A ring of 25 squares around 1/10 of a flux quantum

· · · A · · ·
B C D E · · ·
F G H I J K ·
L ○ ○ ○ ○ M ·
N O P ○ Q R S
T U V W X Y ·

A flux f = 1/10 threads the hole ○, and the lettered unit squares are field-free, with Neumann walls. Bound the lowest eigenvalue λ₁ of the continuum magnetic Laplacian.

Bounds, including those on the difference between two levels, are rounded outwards (lower ones down, upper ones up). Gaps and that difference come from the printed bounds.

For an upper bound, let ψ have constant modulus, and let its phase change only across the strips from the hole to the outside: J, L, M and W of length 1; CG, DH, OU, PV and QX of length 2; AEI, NOP and QRS of length 3. They cross at right angles in O, P and Q, and add like resistors, to Σ1/length = 15/2, so λ₁ ≤ (π/5)²/(25×15/2) ≤ 0.00211.

From below, split ψ into its means on the squares and a remainder, which costs at least π². That gives 1/λ₁ ≤ 1/a + 1/π², where a is the lowest level of the squares' graph Laplacian, with the phase π/5 on VW. Less 0.00128, that matrix has these Gaussian pivots:

square | neighbours | diagonal | pivot
A | E | 0.99872 | 0.999
B | C F | 1.99872 | 1.999
C | B D G | 2.99872 | 2.498
D | C E H | 2.99872 | 2.598
E | A D I | 2.99872 | 1.613
F | B G L | 2.99872 | 2.379
G | C F H | 2.99872 | 1.877
H | D G I | 2.99872 | 1.699
I | E H J | 2.99872 | 1.344
J | I K | 1.99872 | 1.255
K | J M | 1.99872 | 1.202
L | F N | 1.99872 | 1.164
M | K R | 1.99872 | 1.141
N | L O T | 2.99872 | 2.120
O | N P U | 2.99872 | 2.527
P | O V | 1.99872 | 1.603
Q | R X | 1.99872 | 1.999
R | M Q S Y | 3.99872 | 2.612
S | R | 0.99872 | 0.616
T | N U | 1.99872 | 1.414
U | O T V | 2.99872 | 1.427
V | P U W | 2.99872 | 1.089
W | V X | 1.99872 | 1.081
X | Q W Y | 2.99872 | 1.366
Y | R X | 1.99872 | 0.00017

All 25 are positive, so a > 0.00128 and λ₁ ≥ 0.00127. On Crouzeix–Raviart triangles of diameter h:

h | edges | Liu's bound | linear Ritz | gap/Ritz | time
1 | 169 | 0.00139 | 0.00172 | 19% | 20 ms
1/2 | 638 | 0.00147 | 0.00161 | 8.7% | 50 ms
1/4 | 2476 | 0.001509 | 0.001560 | 3.3% | 60 ms
1/8 | 9752 | 0.001523 | 0.001544 | 1.4% | 0.3 s

Given Liu's bound on a higher level, Lehmann–Goerisch with quartic elements encloses two.

f | graph bound | given | λ₁ | λ₂ | strips' bound
1/16 | 0.000502 | λ₃ ≥ 0.169 | 0.0005992 to 0.0005993 | 0.1191 to 0.1192 | π²/12000 ≤ 0.000823
1/10 | 0.00127 | λ₃ ≥ 0.175 | 0.001533 to 0.001534 | 0.1127 to 0.1129 | 2π²/9375 ≤ 0.00211
1/8 | 0.00199 | λ₃ ≥ 0.18 | 0.002394 to 0.002395 | 0.1080 to 0.1081 | π²/3000 ≤ 0.00329
1/4 | 0.00797 | λ₃ ≥ 0.207 | 0.009531 to 0.009532 | 0.08255 to 0.08256 | π²/750 ≤ 0.0132
3/8 | 0.0176 | λ₃ ≥ 0.228 | 0.02121 to 0.02122 | 0.05880 to 0.05882 | 3π²/1000 ≤ 0.0297
7/16 | 0.0236 | λ₃ ≥ 0.235 | 0.02849 to 0.02850 | 0.04843 to 0.04845 | 49π²/12000 ≤ 0.0404
1/2 | 0.0280 | λ₃ ≥ 0.237 | 0.03418 to 0.03419 | 0.04171 to 0.04172 | 2π²/375 ≤ 0.0527

At f = 1/2 they avoid crossing by 0.00752 to 0.00754, and the lower quartic state has these probabilities, in percent and uncertified:

   ·    ·    ·  6.9    ·    ·    ·
 7.6  7.4  6.9  6.3    ·    ·    ·
 7.2  7.2  6.7  5.5  3.3  1.7    ·
 6.3    ○    ○    ○    ○  0.6    ·
 5.3  4.4  3.5    ○ <0.1 <0.1 <0.1
 4.8  4.1  2.9  1.2  0.2 <0.1    ·